The ground-state spin of Ni₁₂ as a 12-site fragment of the face-centred cubic lattice

All 12 sites are Ni²⁺ (s = 1). H = Σ J Sᵢ·Sⱼ over 21 bonds (model values, cm⁻¹):
J = 10 on 1–2, 1–4, 1–5, 1–6, 2–5, 2–6, 3–7, 3–8, 4–6, 5–6, 5–10, 6–7, 6–10, 7–8, 7–9, 7–11, 7–12, 8–11, 8–12, 9–12, 11–12
Without diagonalizing, which total spin from 0 to 12 has the least energy E(S)? M is the total Sᶻ.

Bounds are rounded outwards (lower ones down, upper ones up) unless marked “about”. Differences and the percentage come from the printed bounds.

Lieb–Mattis fails on the loop 1–2–5–1, with its 3 antiferromagnetic bonds. A best collinear state turns 2, 4, 5, 7, 8 down and frustrates 1–6, 2–5, 6–10, 7–8, 9–12, 11–12, for an energy −210 + 2×60 = −90 and |M| = 2. Others tie with it at |M| = 0.

S(A) sums the spins on the sites A, and a ⊗ b → c gives the sizes of two spins and of their sum. In a coupled state Sᵢ acts as gᵢS(A) (projection theorem), with g = 1 at first. Joining A to B adds the energy K times the product S(A)·S(B), where K = Σ J gᵢgⱼ over the bonds between them:
  Align S(2,10) to 2: g = 1/2.
  Align S(3,11) to 2: g = 1/2.
  S₉ with S₁₂, 1 ⊗ 1 → 0: product (0 − 2 − 2)/2 = −2, K = 10, energy −20.
  S₁ with S₄, 1 ⊗ 1 → 0: product (0 − 2 − 2)/2 = −2, K = 10, energy −20.
  S(3,11) with S₈, 2 ⊗ 1 → 1: product (2 − 6 − 2)/2 = −3, K = 2×10×(1/2) = 10, energy −30; g scales by (6 − 3)/2 = 3/2 and −1/2.
  S(2,10) with S₅, 2 ⊗ 1 → 1: product (2 − 6 − 2)/2 = −3, K = 2×10×(1/2) = 10, energy −30; g scales by (6 − 3)/2 = 3/2 and −1/2.
  S(2,5,10) with S₇, 1 ⊗ 1 → 2: product (6 − 2 − 2)/2 = 1, K = 0, energy 0; g scales by 1/2 and 1/2.
  S(3,8,11) with S₆, 1 ⊗ 1 → 2: product (6 − 2 − 2)/2 = 1, K = 0, energy 0; g scales by 1/2 and 1/2.
  S(2,5,7,10) with S(3,6,8,11), 2 ⊗ 2 → 0: product (0 − 6 − 6)/2 = −6, K = 4×10×(3/8)×(1/2) + 2×10×(−1/4)×(1/2) + 10×(1/2)×(1/2) = 7.5, energy −45.
So min E ≤ −2×20 − 2×30 − 45 = −145, with S = 0. A matrix-product state certifies E(0) ≤ −159.64. Any sector with a lower bound above that is out.

Split H − 30M into solvable pieces, whose minima add up to a lower bound. M′ is a piece's own M:
  5 S₁·S₄ − 10M′ is least at 1 ⊗ 1 → 1: 5×(−1) − 10×1 = −15; likewise S₃·S₈, S₅·S₁₀ and S₉·S₁₂
  10 S₆·S₇ is least at 1 ⊗ 1 → 0: 10×(−2) = −20
  5 S₆·S(2,4,10) − 15M′ is least at 1 ⊗ 3 → 2: 5×(−4) − 15×2 = −50; likewise S₇·S(3,9,11)
  2.5 S(1,2,5)² − 10M′ is least at spin 1: 2.5×2 − 10×1 = −5; likewise S(8,11,12)²
  2.5 S(1,4,6)² − 5M′ is least at spin 0: 2.5×0 − 5×0 = 0; likewise S(3,7,8)², S(5,6,10)² and S(7,9,12)²
  2.5 S(1,2,5,6)² − 5M′ is least at spin 0: 2.5×0 − 5×0 = 0; likewise S(7,8,11,12)²
Bonds in several pieces get their full J: 2×5 = 10 on 1–2, 1–4, 1–5, 1–6, 2–6, 3–7 (and bonds equivalent by symmetry). The pieces' fields total 2×10 + 2×5 = 30 on 1, 5, 8, 12; 15 + 10 + 5 = 30 on 2, 3, 4, 9, 10, 11; 15 + 3×5 = 30 on 6, 7. Subtract the squares' s(s+1) terms, 130. The sum is −4×15 − 20 − 2×50 − 2×5 − 130 = −320, so at M = S, E(S) ≥ −320 + 30S. That reaches −159.64 at S ≈ 5.35, and excludes S ≥ 6.

A moment bound minimizes ⟨H⟩ requiring only ⟨O†O⟩ ≥ 0 for spin polynomials O of a given degree (at degree 3, scalars and vectors on connected sites), and that S² acts as S(S+1) in the moments used. Optimality adds two facts about a sector's lowest state: ⟨[H, Sᵢ·Sⱼ×Sₖ]⟩ = 0, and ⟨[O, [H, O]]⟩ ≥ 0 for O = Σ c Sᵢ·Sⱼ. Certified bounds on E(S) (costs are for S = 0), with a dash where one wasn't run:
S | multiplets | degree 1 (19 moments, <0.1 s) ≥ | degree 2 (441, 0.3 s) ≥ | + optimality (441, 0.7 s) ≥ | + degree 3 (1882, 7 s) ≥ | trial ≤
0 | 4213 | −221.81 | −162.73 | −162.58 | −159.81 | −159.64
1 | 11,298 | −219.77 | −160.99 | −160.79 | −158.38 | −158.17
2 | 15,026 | −215.47 | −157.00 | – | – | –
3 | 14,938 | −208.44 | −148.65 | – | – | –
4 | 12,078 | −198.00 | −135.28 | – | – | –
5 | 8162 | −183.47 | −116.10 | – | – | –
The spins not listed are already excluded.

Degree 1 removes none; degree 2 removes S = 2 to 5; optimality removes none; degree 3 removes S = 1. E(0) is enclosed to 0.17 cm⁻¹ (0.11% of 159.64). So the ground state has S = 0. The lowest level of another spin lies between −158.38 + 159.64 = 1.26 and −158.17 + 159.81 = 1.64 cm⁻¹ higher. In H − hM, no higher spin crosses before h = 1.26 cm⁻¹, about 1.3 T at g = 2 (0.9337 cm⁻¹ per tesla).

Uncertified, symmetrized ⟨Sᵢ·Sⱼ⟩ at S = 0 in the last relaxation (trial state in brackets), for one bond of each symmetry class: −0.48 (−0.46) on 1–2, −1.23 (−1.21) on 1–4, −1.21 (−1.25) on 1–5, 0.30 (0.29) on 1–6, −1.30 (−1.30) on 2–6, −1.07 (−1.08) on 3–7, −1.05 (−1.04) on 6–7.